Weighted clusters for the spin-1/2 Heisenberg model in a field on the bond-decorated PtS net, J = (1, 1), h = 1.2

Spins 1/2 sit on the infinite PtS net with an extra site on every bond. Its 3D cell has twelve sites (A1, A2, B1, B2, C1 to C8), and C3(0,1,0) is C3 shifted by (0,1,0) cells. Each cell's 16 bonds form two symmetry classes:
class 1, J₁ = 1: A1–C1, A1–C2, A1–C3(0,1,0), A1–C7, A2–C4, A2–C5, A2–C6, A2–C8 (making four-arm stars)
class 2, J₂ = 1: B1–C1, B1–C3, B1–C4, B1–C5(−1,0,0), B2–C2(0,0,−1), B2–C6(−1,0,0), B2–C7(0,−1,−1), B2–C8 (making four-arm stars)
H = Σ J Sᵢ·Sⱼ − h Σ Sᶻᵢ counts each bond once, with h = 1.2 and ħ = 1. Bound the ground-state energy per site, e.

Bounds are rounded outwards (lower ones down, upper ones up), and the levels in the term-by-term sum down. Unless stated otherwise, gaps and percentages come from the printed numbers.

Let c₁, c₂ be the means of ⟨S·S⟩ over each class and m(A), m(B), m(C) those of ⟨Sᶻ⟩ over each letter's sites. Then e = (2/3)c₁ + (2/3)c₂ − 0.2 m(A) − 0.2 m(B) − 0.8 m(C). Let each bond take the field 0.3 |J| from an A site, 0.3 |J| from a B site and 0.6 |J| from a C site. One bond splits by its total Sᶻ, with levels −0.25 ± √0.2725, −0.2, 0.7. Term by term, e ≥ −(4/3) × 0.7721 > −1.0295.

Any state bounds e from above. These repeat a unit along the given cell vectors, perhaps with commuting or disjoint gates on top, so that interval arithmetic can evaluate them on the infinite lattice.
optimized unit | repeated by | e ≤
twelve unentangled spins | (1,0,0) (0,1,0) (0,0,1) | −0.5366
twelve spins with 16 commuting gates exp(−iθSᶻSᶻ), one a bond, in local axes | (1,0,0) (0,1,0) (0,0,1) | −0.6589
one 13-site and one 11-site cluster | (1,1,0) (1,−1,0) (0,0,1) | −0.6427
one 13-site and one 11-site cluster joined by two 4-site and four 3-site gates | (1,1,0) (1,−1,0) (0,0,1) | −0.6730

For Anderson's cluster bound, spread one cell's total couplings, 8 for c₁, 8 for c₂, −2.4 for m(A), −2.4 for m(B) and −9.6 for m(C), over the matching terms in a cluster, to make an operator W. Averaged over its symmetry copies, ⟨W⟩ = 12e in the ground state, so e ≥ λ/12 for its lowest eigenvalue λ. The weights can be tuned, and other terms added with weights that cancel over equivalent places, since neither changes that average. These are six of 50 clusters tried with tuned weights, each the best trade-off of bound and simplicity in its size range, except V, picked as a weaker contrast:
I, C1 with its two neighbours and two further sites: C1, A1, B1, C2, B2(0,0,1)
II, C1 with its two neighbours and four further sites: C1, A1, B1, C2, C3, C3(0,1,0), A1(0,−1,0)
III, C1 with its two neighbours and six further sites: C1, A1, B1, C2, C3, C3(0,1,0), C7, C4, C5(−1,0,0)
IV, C1 with its two neighbours and nine further sites: C1, A1, B1, C2, C3, C3(0,1,0), C7, B2(0,0,1), C4, C5(−1,0,0), B1(0,1,0), B2(0,1,1)
V, an octagon with four of its eight neighbours: A1, C1, B1, C3, A1(0,−1,0), C7(0,−1,0), B2(0,0,1), C2, C4, C5(−1,0,0), C8(0,0,1), C6(−1,0,1)
VI, C1 with its two neighbours and eleven further sites: C1, A1, B1, C2, C3, C3(0,1,0), C7, B2(0,0,1), C4, C5(−1,0,0), A1(0,−1,0), C7(0,−1,0), A2, A2(−1,0,0)

The table has certified lower bounds on e, with the number of free weights in brackets. The gap is from a row's best bound to the best trial state's energy, relative to that energy's magnitude, 0.6730.
cluster | sites | bonds by class | equal weights | tuned weights | added pair terms | added three-site terms | gap | seconds
I | 5 | 2+2 | −0.7330 | none free | none free | none free | 8.9% | <0.1
II | 7 | 4+2 | −0.7934 | −0.7146 (8) | −0.7119 (22) | −0.7105 (52) | 5.6% | 0.6
III | 9 | 4+4 | −0.7352 | −0.6912 (10) | −0.6869 (30) | −0.6854 (73) | 1.8% | 3
IV | 12 | 4+7 | −0.7302 | −0.6843 (16) | −0.6805 (74) | not run | 1.1% | 9
V | 12 | 4+8 | −0.7556 | −0.7012 (2) | −0.7000 (6) | −0.6994 (13) | 3.9% | 4
VI | 14 | 8+6 | −0.7182 | −0.6831 (19) | not run | not run | 1.5% | 15
On IV, tuned weights close 80% of the gap from −0.7302 and added pair terms 6.6%. The 9 sites of III beat the 12 of V by 0.014.

Number the sites of III from 1 to 9. Each row's terms share its weight evenly.
for | terms | equal weight | mean in a ground state of that W | tuned weight
c₁ | 1–2 | 2 | −0.316 | 5.39
c₁ | 2–4 | 2 | −0.382 | 0.87
c₁ | 2–6 | 2 | −0.382 | 0.87
c₁ | 2–7 | 2 | −0.382 | 0.87
c₂ | 1–3 | 2 | −0.316 | 5.4
c₂ | 3–5 | 2 | −0.382 | 0.87
c₂ | 3–8, 3–9 | 4 | −0.382 | 1.73
m(A) | 2 | −2.4 | −0.219 | −2.4
m(B) | 3 | −2.4 | −0.219 | −2.4
m(C) | 1 | −48/35 | 0.399 | −9.42
m(C) | 4 | −48/35 | 0.423 | −0.03
m(C) | 5 | −48/35 | 0.423 | −0.03
m(C) | 6 | −48/35 | 0.423 | −0.03
m(C) | 7 | −48/35 | 0.423 | −0.03
m(C) | 8, 9 | −96/35 | 0.423 | −0.06
Equal weights let c₂ be −0.382 on 3–8 but −0.316 on the equivalent 1–3. Tuning gives these two terms the weights 0.87 and 5.4, and both means become −0.357 in a mixture of the tuned W's lowest states. For total Sᶻ = 1/2, 3/2, 5/2, 7/2, 9/2, W's lowest levels are −8.2414, −8.2938, −8.2940, −6.8657, −3.2000, and no other sector goes below the least of them. With these rounded weights, interval Cholesky factorization proves W ≥ −8.2941, so e ≥ −0.6912.

That optimum still tells apart operators that the lattice makes equivalent. Added terms equalize the sets (a), (b) and (c) in turn, each the best of up to four tried, using three of the 20 further free weights.
set | added terms | mean just before its turn | weight
(a) | SˣSˣ + SʸSʸ on 1–4 | 0.072 | −0.47
(a) | SˣSˣ + SʸSʸ on 6–7 | 0.101 | 0.47
(b) | SˣSˣ + SʸSʸ on 1–8, 1–9 | 0.070 | −0.66
(b) | SˣSˣ + SʸSʸ on 5–8, 5–9 | 0.096 | 0.66
(c) | Sᶻ₁Sᶻ₈, Sᶻ₁Sᶻ₉ | 0.152 | −0.49
(c) | Sᶻ₅Sᶻ₈, Sᶻ₅Sᶻ₉ | 0.180 | 0.49
The 15 earlier weights are now 5.43, 0.75, 0.91, 0.91, 5.45, 0.92, 1.63, −2.4, −2.4, −9.86, −0.04, 0.03, 0.05, 0.06, 0.16. With this rounding, W ≥ −8.2684, so e ≥ −0.6891, a gain of 0.0021. With unrounded weights, the three steps bring 40%, 22% and 38% of the gain. The table's −0.6869 comes from a separate certificate, with all 30 free weights tuned to seven decimals.

The best lower bound is the table's entry for IV with added pair terms, whose certificate isn't printed. So −0.6805 ≤ e ≤ −0.6730, which is 0.1364 to 0.1439 below the unentangled state's −0.5366. Diagonalizing 12 sites with periods (1,0,0) (0,1,0) (0,0,1) gives an uncertified −0.6854, which the lower bound rules out for the infinite lattice.
uncertified mean | optimum of cluster IV | best trial state | difference × coefficient in e
c₁ | −0.3505 | −0.3550 | −0.0030
c₂ | −0.3628 | −0.3546 | 0.0055
m(A) | −0.2808 | −0.3411 | 0.0121
m(B) | −0.2930 | −0.3413 | 0.0097
m(C) | 0.3996 | 0.4206 | −0.0168
The last column adds up to 0.0075, which is cluster IV's gap.

Retuning cluster IV, without added terms, at other values of h gives these bounds, beside some of its uncertified means:
h | e ≥ | m(A) | m(B) | m(C)
0.45 | −0.5593 | −0.28 | −0.28 | 0.38
0.7 | −0.6002 | −0.28 | −0.29 | 0.39
0.95 | −0.6419 | −0.28 | −0.28 | 0.39
1.45 | −0.7283 | −0.22 | −0.23 | 0.38
1.7 | −0.7763 | −0.13 | −0.15 | 0.38
2.2 | −0.8905 | 0.05 | −0.04 | 0.39
Used as a trial state at another h, the original ground state has energy e + (−(1/6)m(A) − (1/6)m(B) − (2/3)m(C))(h − 1.2), which can't be below that row's bound. Since e ≤ −0.6730, h = 1.7 gives (1/6)m(A) + (1/6)m(B) + (2/3)m(C) ≤ (−0.7763 + 0.6730)/(−0.5) ≤ 0.207 and h = 0.45 gives (1/6)m(A) + (1/6)m(B) + (2/3)m(C) ≥ (−0.5593 + 0.6730)/0.75 ≥ 0.151.